The first electron miniband of a GaAs/AlGaAs superlattice with five layers in 17.7 nm

At zero in-plane momentum, an electron's envelope u(z) has H = −(d/dz) p (d/dz) + V, with p = (38.1/m) meV nm² for a relative mass m. These model layers repeat without end:

layer | material | d (nm) | V (meV) | m
1 | Al0.4Ga0.6As | 2.5 | 330 | 0.1
2 | GaAs | 6 | 0 | 0.067
3 | Al0.4Ga0.6As | 1.2 | 330 | 0.1
4 | GaAs | 5 | 0 | 0.067
5 | Al0.1Ga0.9As | 3 | 85 | 0.075

Enclose miniband 1 for all Bloch vectors, in meV.

All bounds are rounded outwards (lower ones down, upper ones up). Widths, gaps and percentages come from the printed bounds.

A free (Neumann) cut lets u jump, so it can only lower the levels. A hard (Dirichlet) one forces u = 0, and can only raise them. Neither leaves any dependence on the Bloch vector. Cutting all five interfaces leaves boxes with levels V + p(jπ/d)², from j = 0 if free and j = 1 if hard. Here p ≈ 381.0, 568.7, 381.0, 568.7, 508.0 and pπ²/d² ≈ 601.7, 155.9, 2611, 224.5, 557.1. Rounded outwards, the free levels start 0, 0 and the hard ones 156, 225.

Cutting through the middles of layers 1 and 3 leaves two wells.

between layers | lowest free levels ≥ | lowest hard levels ≤
1 and 3 | 48.5, 213.7 | 85.5
3 and 1 | 49.7 | 76.6, 260.2

Sorted, these put miniband 1 in [48.5, 76.6] and miniband 2 above 49.7, which doesn't separate them.

Each level is certified by a count. A layer's solution with end values u and w gives ⟨H − E⟩ = a(u² + w²) − 2buw, where q = √(|E − V|/p), a = pq cot qd and b = pq/sin qd (hyperbolic if E < V). Adding these forms gives an exact Schur complement, a cyclic matrix in which neighbouring interfaces couple by −b (the last by +b if u is antiperiodic). So the levels below E number Σ ⌊qd/π⌋, over layers with E > V, plus that matrix's negative pivots (Wittrick–Williams).

By Floquet theory the bottom of miniband 1 is the first periodic level. At E = 49.6, with p and q unrounded in the later columns:

layer | E − V | q | qd | a | b
1 | −280.4 | 0.8579 | 2.145 | 335.94 | 77.62
2 | 49.6 | 0.2953 | 1.772 | −34.26 | 171.40
3 | −280.4 | 0.8579 | 1.029 | 422.46 | 267.65
4 | 49.6 | 0.2953 | 1.477 | 15.85 | 168.69
5 | −35.4 | 0.2640 | 0.792 | 203.34 | 152.85

From the interface before layer 1, the diagonal is 539.28, 301.68, 388.20, 438.31, 219.19 and the corner entry −152.85. These rounded entries have pivots 539, 291, 287, 189, 0.46, of the same signs as the exact ones, so the count is 0 + 0 = 0 and the bottom is above 49.6.

The top of miniband 1 is the first antiperiodic level. At E = 52.7:

layer | E − V | q | qd | a | b
1 | −277.3 | 0.8531 | 2.133 | 334.30 | 78.13
2 | 52.7 | 0.3044 | 1.827 | −45.27 | 178.93
3 | −277.3 | 0.8531 | 1.024 | 421.37 | 268.14
4 | 52.7 | 0.3044 | 1.522 | 8.43 | 173.32
5 | −32.3 | 0.2522 | 0.756 | 200.46 | 154.20

From the interface before layer 1, the diagonal is 534.76, 289.03, 376.10, 429.80, 208.89 and the corner entry 154.20. These rounded entries have pivots 535, 278, 261, 154, −1.0, of the same signs as the exact ones, so the count is 0 + 1 = 1 and the top is below 52.7.

Bisecting on the same count gives the levels for each choice of cut:

cut at | bottom ≥ | top ≤ | excess over the last row's width | time
every interface | 0 | 156 | 5049% | –
every barrier | 48.5 | 76.6 | 827% | 0.1 s
middle of layer 1 only | 49.14 | 52.97 | 26% | 65 ms on average
middle of layer 2 only | 46.2 | 61.4 | 402% | –
middle of layer 3 only | 49.5 | 73.6 | 695% | –
middle of layer 4 only | 49.3 | 64.3 | 395% | –
middle of layer 5 only | 41.2 | 56.9 | 418% | –
no cut | 49.62 | 52.65 | – | 39 ms

The free cut in layer 1 loses about 0.48 at the bottom. Adding γu² just after it and subtracting γu² just before it changes nothing in the uncut crystal, but makes the bound 49.50 at γ = 53, 49.62 at γ = 110 and 48.74 at γ = 210 meV nm. These γ are chosen from the uncut crystal's edge state, as about half, once and twice its p(du/dz)/u ≈ 106 there.

With no cut, the bottom is also at most 49.63 and the top at least 52.64, so the width lies in [3.01, 3.03]. Miniband 2 starts in [74.10, 74.11], so the gap above lies in [21.45, 21.47].